Certified bond orders and spin correlations of an acyclic C₁₂H₁₄ non-Kekulé diradical in the Hubbard model

The molecule is C₁₂H₁₄, with the SMILES [CH2]C=CC(=C)C=CC([CH2])=CC=C. Its 12 carbons, numbered in that order, have one π orbital each, and the 11 bonds are 1–2–3–4–5, 6–7–8–9, 10–11–12, 4–6 and 8–10. The Hamiltonian is H = −t Σ hᵢⱼ + U Σ nᵢ↑nᵢ↓, where hᵢⱼ = Σσ (c†ᵢσ cⱼσ + h.c.) hops along a bond. Here t = 1 and U = 2, so energies are in units of t.

Consider the lowest state of this finite lattice model with 12 π electrons and total spin S = Sᶻ = 0, or the equal mixture if there are several. We bound its expectation values of 12 local operators X, such as h₆₇, n₅↑n₅↓ and S₆·S₇. A bond's order is ⟨hᵢⱼ⟩/2.

Bounds are rounded outwards (lower ones down, upper ones up). Ratios and percentages come from the printed numbers.

The Hückel levels are ±2.085, ±1.837, ±1.329, ±1.109, ±0.532 and 0 (twice), so 12 free electrons leave an open shell, with two in the two orbitals at 0. A Lanczos vector of spin 0 over 853,776 determinants shows that the lowest singlet has ⟨H⟩ ≤ −9.1246, against −8.4373 for the best determinant found, a correlation energy of 0.6873. So that singlet's ⟨X⟩ lies between the least and greatest values over all moments that obey its ceiling on ⟨H⟩, make ⟨A†B⟩ a positive semidefinite matrix, and have ⟨A†Z⟩ = 0 for Z = Σnᵢ − 12 and the total Sᶻ and S⁺. They are also invariant under spin rotations, particle–hole conjugation and the symmetry (1↔12, 2↔11, 3↔10, 4↔8, 5↔9, 6↔7). A and B run over 1, cᵢσ, nᵢ, nᵢ↑nᵢ↓, cᵢ↑cᵢ↓ and the spins Sᵢ and the families below, together with adjoints, spin-rotated images and i ↔ j.

level | added | moments | ⟨H⟩ ≥ | room under the ceiling | room/correlation energy | seconds for all X
1 | nᵢ↓cᵢ↑ on the 12 atoms | 222 | −9.8278 | 0.7032 | 102% | 1.4
2 | Sᶻᵢcⱼ↑ + S⁻ᵢcⱼ↓ on the 11 bonds; Sᶻᵢcₖ↑ + S⁻ᵢcₖ↓ on the 12 pairs i, k two bonds apart | 684 | −9.2817 | 0.1571 | 23% | 8.6
3 | c†ᵢσ cⱼσ′ and cᵢσ cⱼσ′ on the 11 bonds; nᵢcⱼ↑ on the 11 bonds; c†ⱼ↓cᵢ↑cᵢ↓ on the 11 bonds | 1629 | −9.2253 | 0.1007 | 15% | 67
4 | stationarity conditions, ⟨[H, A†B]⟩ = 0, true of any eigenstate, for A and B of the form cᵢ↑ or nᵢ↓cᵢ↑ | 1629 | −9.2154 | 0.0908 | 13% | 68

Each end of each interval on ⟨X⟩ has its own verified certificate.

X | level 1 | level 2 | level 3 | level 4 | symmetry-averaged trial state
h₁₂ | [0.57, 1.93] | [0.98, 1.73] | [1.071, 1.687] | [1.249, 1.574] | 1.438
h₂₃ | [0.31, 1.75] | [0.73, 1.50] | [0.783, 1.425] | [0.915, 1.247] | 1.094
h₃₄ | [0.19, 1.62] | [0.65, 1.38] | [0.707, 1.306] | [0.831, 1.184] | 1.000
h₄₅ | [0.43, 1.84] | [0.83, 1.60] | [0.933, 1.546] | [1.063, 1.445] | 1.297
h₄₆ | [0.10, 1.58] | [0.47, 1.21] | [0.552, 1.140] | [0.681, 0.972] | 0.820
h₆₇ | [0.15, 1.98] | [1.01, 1.81] | [1.111, 1.757] | [1.276, 1.633] | 1.508
h₆₇ − h₄₆ | [−1.16, 1.80] | [−0.10, 1.29] | [0.045, 1.162] | [0.337, 0.943] | 0.688
n₄↑n₄↓ | [0.06, 0.34] | [0.132, 0.240] | [0.1416, 0.2292] | [0.1748, 0.2023] | 0.1873
n₅↑n₅↓ | [0.00, 0.31] | [0.051, 0.183] | [0.062, 0.170] | [0.088, 0.144] | 0.119
S₁·S₃ | [−0.69, 0.69] | [−0.032, 0.162] | [0.012, 0.156] | [0.026, 0.140] | 0.100
S₄·S₆ | [−0.65, 0.65] | [−0.27, 0.02] | [−0.233, −0.014] | [−0.196, −0.031] | −0.105
S₆·S₇ | [−0.72, 0.72] | [−0.54, −0.15] | [−0.503, −0.209] | [−0.426, −0.273] | −0.370

Level 3 proves that bond 6–7 has a higher order than 4–6 and that the spins on atoms 1 and 3 are ferromagnetically correlated. Subtracting level 4's intervals of h₆₇ and h₄₆ would give [0.304, 0.952], 1.07 times as wide as bounding the difference itself. Stationarity narrows the intervals by 21% for S₁·S₃ up to 69% for n₄↑n₄↓.

A worse trial state raises the ceiling. At level 3 the interval for h₄₆ then grows like this:

ceiling raised by | room | interval | width/√room
0 | 0.1007 | [0.552, 1.140] | 1.9
0.1 | 0.2007 | [0.430, 1.255] | 1.8
0.3 | 0.4007 | [0.258, 1.410] | 1.8
2 | 2.1007 | [−0.488, 1.924] | 1.7

From the first row to the third, the width goes as the room to the power 0.49, near the ½ expected if the least energy at fixed ⟨X⟩ is quadratic in ⟨X⟩.